The head of the 2 ← 0 band of ³⁷Cl¹⁶O⁻

For the ¹Σ⁺ state of ³⁷Cl¹⁶O⁻, let ρ = r/(1.697 Å) > 0 be the scaled bond length and z = 1 − 1/ρ. At rotational quantum number J, in cm⁻¹,

H_J = 0.5243(−d²/dρ² + J(J + 1)/ρ²) + V, V = 199900z² − 222000z³ + 8000z⁴ − 278000z⁵ + 2600000z⁶.

The constant B = 0.5243 belongs to the reduced mass 11.164 u. V was fitted to CCSD(T)/def2-TZVPPD energies from 1.46 to 2.11 Å (rms error 3 cm⁻¹ about its unrounded minimum) and made to keep a single well outside that range; the rounded numbers define H_J.

Its eigenvalues are E(v, J), v = 0, 1, …. The R branch has lines R(J) = E(2, J + 1) − E(0, J). Find a J at which they stop rising and turn back, and prove it. All claims are about this model, not about experiment.

Bounds, including derived ones, are rounded outwards (lower ones down, upper ones up). Widths come from the rounded bounds, not all of which are printed.

An uncertified grid solution has rotational constants B₀ = 0.52160 and B₂ = 0.51086. With m = J + 1 the lines are then near 1268.37 + 1.03246m − 0.01074m², highest at J ≈ 47.1. The centrifugal term −4Dm³, with D = 0.5243²/199900 = 1.38×10⁻⁶, moves this to 45.4, and the grid's own lines peak at J = 46. A proof needs opposite signs for

R(46) − R(45) = E(2, 47) − E(2, 46) − E(0, 46) + E(0, 45),
R(47) − R(46) = E(2, 48) − E(2, 47) − E(0, 47) + E(0, 46).

Upper bounds alone decide neither. Sharp lower bounds up to v = 2 need a rough one on v = 3. Sturm's theorem gives V ≥ 147500z² on z < 1. This Kratzer potential has the exact levels 147500·(1 − g/n²), with g = 147500/0.5243 = 281327.484 and n = v + ½ + √(g + (J + ½)²). Hence E(3, 45) ≥ 2984 (n = 535.851138), E(3, 46) ≥ 3030.6 (n = 535.937540), E(3, 47) ≥ 3078.1 (n = 536.025806) and E(3, 48) ≥ 3126.7 (n = 536.115935).

At J = 47, the 3 functions ρ^(609 + k) exp(−600ρ), k = 0, 1, 2, have Ritz values θ = 1492.600, 2119.332, 2737.526, rounded up. The residuals (H − θᵢ)φᵢ of the Ritz vectors have the Gram matrix

G ≈ [154.02, −56.911, 62.036; −56.911, 652.37, −225.94; 62.036, −225.94, 1563.2].

The distances to 3078.1 are d = 1585.5, 958.77, 340.57. Lehmann's lower bounds are the eigenvalues of the matrix form of Temple's formula,

θᵢδᵢⱼ − Gᵢⱼ/√(dᵢdⱼ) ≈ [1492.502, 0.046, −0.084; 0.046, 2118.652, 0.395; −0.084, 0.395, 2732.935],

namely E(0, 47) ≥ 1492.502, E(1, 47) ≥ 2118.651 and E(2, 47) ≥ 2732.935.

The table's first two rows take their upper bounds from ρ^609 to ρ^611, times exp(−600ρ), and each later row adds one power at either end. Widths of enclosures are relative to 2B = 1.0486, the spacing of lines near the band's origin. Bounds that are not printed are kept to 7 decimals. Lehmann's times leave out optimizing the Kratzer potential and the exponents.

lower bounds | width of E(0, 47) | width of E(2, 47) | R(46) − R(45) | R(47) − R(46) | time
Kratzer | 4260% | 19000% | [−245, 245] | [−244, 245] | 200 ms
Lehmann, 3 functions | 9.3% | 438% | [−4.7, 4.7] | [−4.8, 4.8] | 30 ms
Lehmann, 5 functions | 0.018% | 422% | [−4.5, 4.5] | [−4.5, 4.5] | 30 ms
Lehmann, 7 functions | 0.00070% | 0.88% | [−0.009, 0.010] | [−0.032, −0.012] | 30 ms
Lehmann, 9 functions | 1.9×10⁻⁵% | 0.0098% | [0.00049, 0.00068] | [−0.02239, −0.02215] | 40 ms
Lehmann, 11 functions | 9.5×10⁻⁶% | 0.0010% | [0.000588, 0.000610] | [−0.022268, −0.022246] | 50 ms
Lehmann, 13 functions | 9.5×10⁻⁶% | 9.5×10⁻⁶% | [0.0005991, 0.0005995] | [−0.0222571, −0.0222566] | 50 ms

Both signs are first decided with 9 functions. The last row gives

J | E(0, J) | E(2, J + 1) | R(J)
45 | [1396.6092308, 1396.6092309] | [2689.2378861, 2689.2378862] | [1292.6286552, 1292.6286554]
46 | [1444.0615239, 1444.0615240] | [2736.6907785, 2736.6907786] | [1292.6292545, 1292.6292547]
47 | [1492.5213138, 1492.5213139] | [2785.1283115, 2785.1283117] | [1292.6069976, 1292.6069979]

So the R branch of ³⁷Cl¹⁶O⁻ turns back at J = 46, about 24.3 cm⁻¹ above the band's origin. The rigid estimate 47.1 is 1 line too late, and the corrected one, 45.4, is 1 line too early.

Gaps and ratios use the printed bounds unless stated. Intermediate decimals and uncertified values are each rounded from full precision.